A particle in a polyomino of 13 squares with three partitions

· A B · ·
· C D E F
G H I J ·
· K L M ·

A to M are unit squares. Walls of zero thickness stand between D and E, between J and M and between K and L. Bound the lowest eigenvalue λ of the continuum −∇² in the lettered region, with ψ = 0 on its walls. Where is the coarse lower bound's slack?

Bounds are rounded outwards (lower ones down, upper ones up). Gaps come from the printed bounds.

Enlarging the region lowers λ, so the enclosing 5×4 box gives λ ≥ π²(1/25 + 1/16) ≥ 1.011. Rounding it into a disc of the same area 13 also lowers it (Faber–Krahn), so λ ≥ 2.4048²π/13 ≥ 1.397. Along a wall-to-wall chord of length ℓ, the kinetic energy is at least π²/ℓ² per unit probability. Summed over the axis-parallel chords through a point, 1/ℓ² is 1/16 + 1/16 = 1/8 in H and I; 1/16 + 1/4 = 5/16 in A, B, C, D, J and L; 1/4 + 1/4 = 1/2 in E; 1/16 + 1 = 17/16 in G and K; 1/4 + 1 = 5/4 in F and M. So λ ≥ π²/8 ≥ 1.233.

The inscribed 2×3 rectangle ABCDHI gives λ ≤ 13π²/36 ≤ 3.565. A better trial state mixes the normalized ground states of four rectangles, each extended by zero: u₁ on ABCDHI (2×3, level 3.565), u₂ on ACHK (1×4, level 10.49), u₃ on BDIL (1×4, level 10.49) and u₄ on GHIJ (4×1, level 10.49). Where they overlap, (∫uᵢuⱼ, ∫∇uᵢ·∇uⱼ) is (0.534, 1.65) for u₁u₂ and u₁u₃; (0.303, 0.521) for u₁u₄; (0.335, 0.415) for u₂u₄ and u₃u₄. These are rounded to the safe side, and ψ = 20u₁ + u₂ + u₃ + 2u₄ has ∫ψ² ≥ 475.64 and ∫|∇ψ|² ≤ 1665.94, so λ ≤ 3.503.

Hersch's method gives each shared edge its own number p, and adds p∫ψ² over that edge to the energy on one side and −p∫ψ² on the other, which changes nothing in total. Each square then separates into intervals with these Robin coefficients at their ends (∞ at walls), and λ is at least the lowest square's level. The table gives each interval's two coefficients and its ground state, with rounded constants and coordinates measured within the square, and adds up the exact levels, each rounded down.

square | x ends: ground state | y ends: ground state | level ≥
A | (∞, 0): sin(πx/2) | (−0.9, ∞): sin(0.542(1−y)) | 2.467 + 0.294 = 2.761
B | (0, ∞): cos(πx/2) | (−0.9, ∞): sin(0.542(1−y)) | 2.467 + 0.294 = 2.761
C | (∞, 0): sin(πx/2) | (−0.3, 0.9): sin(0.524(1−y) + 0.53) | 2.467 + 0.274 = 2.741
D | (0, ∞): cos(πx/2) | (−0.3, 0.9): sin(0.524(1−y) + 0.53) | 2.467 + 0.274 = 2.741
E | (∞, 2.6): sin(2.40x) | (−1.8, ∞): sinh(1.68(1−y)) | 5.744 − 2.819 = 2.925
F | (−2.6, ∞): sinh(2.57(1−x)) | (∞, ∞): sin(πy) | −6.604 + 9.869 = 3.265
G | (∞, −2.6): sinh(2.57x) | (∞, ∞): sin(πy) | −6.604 + 9.869 = 3.265
H | (2.6, −0.2): sin(1.01x + 0.37) | (2.6, 0.3): sin(1.32y + 0.47) | 1.010 + 1.750 = 2.760
I | (0.2, 1.6): cos(1.13x − 0.18) | (1.8, 0.3): cos(1.22y − 0.98) | 1.278 + 1.482 = 2.760
J | (−1.6, ∞): sinh(1.43(1−x)) | (∞, 1.8): sin(2.25y) | −2.031 + 5.046 = 3.015
K | (∞, ∞): sin(πx) | (∞, −2.6): sinh(2.57y) | 9.869 − 6.604 = 3.265
L | (∞, 2.6): sin(2.40x) | (∞, −1.8): sinh(1.68y) | 5.744 − 2.819 = 2.925
M | (−2.6, ∞): sinh(2.57(1−x)) | (∞, ∞): sin(πy) | −6.604 + 9.869 = 3.265

Hence λ ≥ 2.741, set by C and D. Subdividing tightens this. Each row below uses the optimal p on its grid for the lower bound, and Rayleigh–Ritz with piecewise biquadratic functions for the upper one. Graded parts grow as 1:3:5:… from both ends.

parts per side | numbers p | functions | lower | upper | gap/upper | time
1 | 14 | 29 | 2.779 | 3.206 | 13% | 8 ms
2 equal | 80 | 161 | 2.871 | 3.154 | 9.0% | 20 ms
4 equal | 368 | 737 | 2.972 | 3.124 | 4.9% | 50 ms
8 equal | 1568 | 3137 | 3.031 | 3.109 | 2.5% | 0.2 s
8 graded | 1568 | 3137 | 3.065 | 3.098 | 1.1% | 0.1 s
16 graded | 6464 | 12929 | 3.084 | 3.096 | 0.39% | 0.7 s

The certificate's 2.741 closes 79% of the gap between Faber–Krahn's 1.397 and the upper bound 3.096.

With undivided squares, the best p makes all 13 levels equal, and their Lagrange multipliers act as probabilities. On the best trial state the 13 inequalities have a total slack of 3.096 − 2.779 ≈ 0.32. The shares, uncertified, are:

square | multiplier | trial probability | slack
D | 20.1% | 24.0% | 6.9%
C | 19.3% | 23.6% | 4.1%
I | 25.7% | 20.1% | 41.3%
H | 20.1% | 18.5% | 25.1%
B, A (each) | 3.5% | 5.3% | 0.1%
J | 2.6% | 1.0% | 5.9%
L | 2.4% | 1.0% | 8.0%
K | 1.0% | 0.6% | 3.4%
G | 0.8% | 0.5% | 1.7%
E | 0.6% | 0.1% | 2.4%
M | 0.3% | <0.1% | 1.0%
F | 0.1% | <0.1% | <0.1%